Ground-state conditions on ⟨Z⟩ for the spin-1/2 anisotropic XY model in a field on the honeycomb lattice, η = 0.5, h = 1.2

Spins 1/2 with Pauli matrices X, Y, Z sit on the infinite honeycomb lattice. Its 2D cell has two sites (A1, A2), and A2(−1,0) is A2 shifted by (−1,0) cells. Each cell's three bonds are equivalent, with J = 1: A1–A2, A1–A2(−1,0), A1–A2(0,−1).
H = Σ J (XᵢXⱼ + η YᵢYⱼ) − h Σ Zᵢ counts each bond once, with η = 0.5 and h = 1.2. Bound m, the mean of ⟨Z⟩ over the sites, from both sides, for every periodic state that has the least energy per site, e.

Bounds and ranges are rounded outwards (lower ends down, upper ends up), and a tiny safety margin can shift even round values. Widths and percentages come from the printed numbers.

Let x be the mean of ⟨XX⟩ over the bonds, y that of ⟨YY⟩ over the bonds and m that of ⟨Z⟩ over the sites. Then e = 1.5 x + 0.75 y − 1.2 m. A ground state is stationary, ⟨[H, O]⟩ = 0 for any local O. It is also stable, ⟨P†[H, P]⟩ ≥ 0, as no local operator P can lower its energy (Bratteli–Kishimoto–Robinson). Both conditions are linear in the state, so they survive averaging over symmetries.

Call A1 site 0 and its neighbours A2, A2(−1,0), A2(0,−1) sites 1 to 3. Then
  [H, X₀]/2i = −1.2 Y₀ − 0.5 Z₀Y₁ − 0.5 Z₀Y₂ − 0.5 Z₀Y₃
  [H, Y₀]/2i = 1.2 X₀ + Z₀X₁ + Z₀X₂ + Z₀X₃
For P = aX₀ + ibY₀, stability reads a²(1.2 m − 1.5 y) + 2ab(−1.2) + b²(1.2 m − 3x) ≥ 0 for all real a and b. In particular a = ±b gives 2.4 m − 1.5 y − 3x − 2.4 ≥ 0 and 2.4 m − 1.5 y − 3x + 2.4 ≥ 0.
Stationarity of Y₀X₁, with equivalent strings merged and A1(1,0) as site 4, is
  0.5 m + 1.2 x − 1.2 y − ⟨Y₀Z₁Y₄⟩ + 2⟨Z₀X₁X₂⟩ = 0.

Any state bounds e from above. These repeat a unit along the given cell vectors, perhaps with commuting or disjoint gates on top, so that interval arithmetic can evaluate them on the infinite lattice.
optimized unit | repeated by | e ≤
two unentangled spins | (1,0) (0,1) | −1.74 + 10⁻⁶
two spins with 3 commuting gates exp(−iθSᶻSᶻ), one a bond, in local axes | (1,0) (0,1) | −1.7611
one 16-site cluster | (3,−2) (1,2) | −1.7579
one 14-site cluster joined by two 4-site and one 2-site gate | (2,−3) (1,2) | −1.7631

The matrix ⟨P†Q⟩ over any list of operators is positive semidefinite in every state. A ground state averaged over symmetries keeps its energy, so entries can be equated under translations and 12 point operations, and many vanish or coincide by spin symmetries and time reversal. Optimizing over the remaining entries, or moments, is a semidefinite program, whose dual certificate is verified in interval arithmetic. The list is centred on A1, with 1 included, and reach is the sum of an operator's sites' distances from the centre, in bonds. This positivity uses X, Y, Z to reach 5 (138); H's own bond strings to reach 7 (72); other Pauli strings on bonds to reach 5 (147); products of spins two steps apart to reach 2 (81). Stability uses X, Y, Z to reach 5 (138); bond strings to reach 1 (27). The equations come from those short products O of two listed operators whose commutator needs no new moment. Each row minimizes and maximizes m, and also e where no trial energy is assumed.
row | constraints | moments | equations | m | width, of the possible 2 | e | seconds for m
1 | positivity, and e at most the unentangled state's | 1061 | 0 | 0.234 to 0.496 | 13% | ≥ −1.7658 | 4
2 | positivity, and e at most the best trial state's | 1061 | 0 | 0.321 to 0.406 | 4.3% | ≥ −1.7658 | 5
3 | positivity and stationarity, with no trial state | 1061 | 34 | −0.925 to 0.925 | 93% | −1.7658 to 1.7658 | 4
4 | row 3, and stability for P on one site | 1061 | 34 | −0.004 to 0.925 | 46% | −1.7658 to −1.1999 | 5
5 | row 3, and stability for sums of one-site operators | 1133 | 49 | 0.158 to 0.798 | 32% | −1.7658 to −1.2075 | 6
6 | row 5, with bond strings in those sums | 1418 | 115 | 0.239 to 0.788 | 27% | −1.7658 to −1.2417 | 9
7 | row 6 without stationarity | 1418 | 0 | 0.198 to 0.789 | 30% | −1.7658 to −1.2354 | 8
8 | row 6, and e at most the best trial state's | 1418 | 115 | 0.349 to 0.380 | 1.6% | ≥ −1.7658 | 7
9 | row 8 with longer lists | 3099 | 256 | 0.359 to 0.372 | 0.65% | ≥ −1.7643 | 56

Row 9 takes X, Y, Z to reach 6 (192); three-spin products on connected triples to reach 3 (243) for positivity and X, Y, Z to reach 6 (192); bond strings to reach 3 (81) for stability. The trial energy alone (row 2) leaves a window of 0.085, stability and stationarity alone (row 6) leave 0.549, and together (row 8) they leave 0.031. With no wavefunction at all, the conditions prove e ≤ −1.2417, which is weaker than even the unentangled state.

The rows' certificates aren't printed. Row 9 gives the best lower bound on e, and a trial state the best upper one. So −1.7643 ≤ e ≤ −1.7631. Diagonalizing 16 sites with periods (3,−2) (1,2) gives an uncertified −1.7635.
The result is 0.359 ≤ m ≤ 0.372, from row 9. The unentangled state has 0.400, which is ruled out, and the best trial state has 0.366. Row 8 also bounds other symmetry-averaged means:
mean | proved range
x | −0.842 to −0.822
y | −0.124 to −0.083
XX on A1–A1(1,0) (2 steps apart) | 0.820 to 0.845
XX on A1–A2(1,−1) (3 steps apart) | −0.846 to −0.815
XX on A1–A2(1,0) (3 steps apart) | −0.845 to −0.815
XX on A1–A1(1,1) (4 steps apart) | 0.813 to 0.846

At other fields, row 6 needs no trial state to give:
h | m | e | width of e's range, relative to its lower end
0.45 | −0.152 to 0.561 | −1.5819 to −0.5857 | 63%
0.7 | −0.041 to 0.670 | −1.6239 to −0.7469 | 54%
0.95 | 0.089 to 0.739 | −1.6850 to −0.9890 | 41%
1.45 | 0.377 to 0.835 | −1.8671 to −1.4965 | 20%
1.7 | 0.500 to 0.877 | −1.9902 to −1.7549 | 12%
2.2 | 0.737 to 0.940 | −2.3079 to −2.2550 | 2.3%